Moment hierarchy for the spin-1/2 Heisenberg model on the bond-decorated face-centred cubic lattice

Spins 1/2 sit on the infinite face-centred cubic lattice with an extra site on every bond. Its 3D cell has seven sites (A, B1 to B6), and B1(0,−1,−1) is B1 shifted by (0,−1,−1) cells. Each cell's twelve bonds are equivalent, with J = 1: A–B1, A–B1(0,−1,−1), A–B2, A–B2(0,−1,0), A–B3, A–B3(−1,0,−1), A–B4, A–B4(−1,1,0), A–B5, A–B5(0,0,1), A–B6, A–B6(1,0,0).
H = Σ J Sᵢ·Sⱼ counts each bond once, with ħ = 1. Bound the ground-state energy per site, e.

Bounds and proved ranges are rounded outwards (lower ends down, upper ends up). Gaps and percentages come from the printed numbers.

Let c be the mean of ⟨S·S⟩ over the bonds. Then e = (12/7)c. Squares give a first bound. Their four-spin terms cancel by S×S = iS, and an unbonded pair is given its extreme S·S.
Let S be A's spin, and L the sum over B1, B1(0,−1,−1), B2, B2(0,−1,0), B3, B3(−1,0,−1), B4, B4(−1,1,0), B5, B5(0,0,1), B6, B6(1,0,0). For U = −7S − 0.5 L + iS×L and V = 3.5 + S·L,
  0 ≤ U†·U + V² = 49 + 26S·L + L².
On average S·L = 12c and L² ≤ 42, so 312c ≥ −91.
Multiplying by 0.005495 gives e ≥ −0.50005 + R, with the remainder R = −0.00016 c (rounded away from zero). Since c ≤ 1/4, R ≥ −0.00004. So e ≥ −0.5001.

Any state bounds e from above. These repeat a unit along the given cell vectors, perhaps with commuting or disjoint gates on top, so that interval arithmetic can evaluate them on the infinite lattice.
optimized unit | repeated by | e ≤
seven unentangled spins | (1,0,0) (0,1,0) (0,0,1) | −0.4285
seven spins with 12 commuting gates exp(−iθSᶻSᶻ), one a bond, in local axes | (1,0,0) (0,1,0) (0,0,1) | −0.4941
two 14-site clusters | (1,1,1) (1,0,2) (1,−1,−1) | −0.4658
one 14-site cluster joined by two 4-site gates | (1,0,0) (1,−1,1) (0,1,1) | −0.4819

The matrix ⟨P†Q⟩ over any list of operators is positive semidefinite in every state. A ground state averaged over symmetries keeps its energy, so entries can be equated under translations and 48 point operations, and many vanish or coincide by spin symmetries and time reversal. Optimizing over the remaining entries, or moments, is a semidefinite program, whose dual certificate is verified in interval arithmetic. Lists are centred on A and B1, with 1 included, and reach is the sum of an operator's sites' distances from the centre, in bonds. For example, with A, B1, B2 as sites 0 to 2, the matrix's real part, summed over components, includes
P \ Q | S₀ | S₁ | S₂ | iS₀×S₁ | iS₀×S₂
S₀ | 3/4 | c | c | −c | −c
S₁ | c | 3/4 | ⟨S₁·S₂⟩ | c | 0
S₂ | c | ⟨S₁·S₂⟩ | 3/4 | 0 | c
iS₀×S₁ | −c | c | 0 | 3/8 − (1/2)c | (1/2)⟨S₁·S₂⟩
iS₀×S₂ | −c | 0 | c | (1/2)⟨S₁·S₂⟩ | 3/8 − (1/2)c

rung | operators added (how many at each centre) | moments | e ≥ | relative gap to −0.4941 | seconds
1 | Sᵢ to reach 1 (13+3) | 6 | −1.2858 | 160% | <0.1
2 | Sᵢ to reach 4 (175+197) | 177 | −1.2858 | 160% | 0.7
3 | Sᵢ·Sⱼ on bonds to reach 5 (156+46) | 297 | −0.7789 | 58% | 1
4 | Sᵢ×Sⱼ on bonds to reach 3 (24+24) | 355 | −0.5646 | 14% | 2
5 | rank-2 SᵢSⱼ on bonds to reach 3 (24+24) | 355 | −0.5646 | 14% | 2
6 | products of spins two steps apart to reach 2 (234+69) | 832 | −0.4966 | 0.51% | 6
7 | Sᵢ×Sⱼ on bonds to reach 5 (156+46) | 1419 | −0.4966 | 0.51% | 11
Rank 2 is the symmetric traceless part of the tensor product, and pairs two steps apart get all three products. The levels of a twelve-arm star require 12c ≥ −3.5, but rungs 1, 2, 3, 4 and 5 have −9.001, −9.001, −5.452, −3.952 and −3.952. Rung 6 has −3.476.

Starting from rung 6's −0.4966, each group of operators is either dropped or extended by one shell, and the extensions' gains were used to choose rung 7:
operators | e ≥ if dropped | next reach (how many) | moments | e ≥ if extended
Sᵢ | −0.5000 | not run | – | –
Sᵢ·Sⱼ on bonds | −0.4966 | 7 (240+240) | 1313 | −0.4966
Sᵢ×Sⱼ on bonds | −0.4992 | 5 (156+46) | 1419 | −0.4966
rank-2 SᵢSⱼ on bonds | −0.4966 | 5 (156+46) | 1419 | −0.4966
products of spins two steps apart | −0.5646 | not run | – | –
Dropping products of spins two steps apart costs most, 0.068 or 2720% of that rung's gap. Adding Sᵢ·Sⱼ on bonds gained 0.5069 at first, but none of that is lost by dropping them now.

Rung 6 raises the −0.5001 worked out above to −0.4966, with a separate certificate that isn't printed. So −0.4966 ≤ e ≤ −0.4941, which is 0.0656 to 0.0681 below the unentangled state's −0.4285. Quantum Monte Carlo on 1512 sites at temperature 1/40 gives an uncertified −0.4953 ± 0.0001. Minimizing and maximizing a mean under rung 6 and e ≤ −0.4941 bounds it too.
symmetry-averaged mean | rung 7, uncertified | proved range
S·S on A–A(1,0,0) (2 steps) | 0.192 | 0.167 to 0.214
S·S on A–B1(0,−1,0) (3 steps) | −0.214 | −0.234 to −0.190
S·S on A–B1(1,0,0) (3 steps) | −0.213 | −0.235 to −0.186
S·S on A–A(1,1,1) (4 steps) | 0.188 | 0.130 to 0.237
S·S on A–A(1,1,0) (4 steps) | 0.188 | 0.143 to 0.226

At other values of the spin S, rung 6 and a state with commuting gates, its repeating unit and angles chosen afresh for each row, give these bounds, beside the rung's uncertified means, all divided by S²:
S | e/S² ≥ | e/S² ≤ | relative gap | c | S·S on A–A(1,0,0)
1 | −1.8489 | −1.8410 | 0.43% | −1.08 | 0.88
3/2 | −1.8036 | −1.7978 | 0.32% | −1.05 | 0.91
2 | −1.7811 | −1.7766 | 0.25% | −1.04 | 0.93
5/2 | −1.7676 | −1.7639 | 0.21% | −1.03 | 0.95
3 | −1.7587 | −1.7555 | 0.18% | −1.03 | 0.96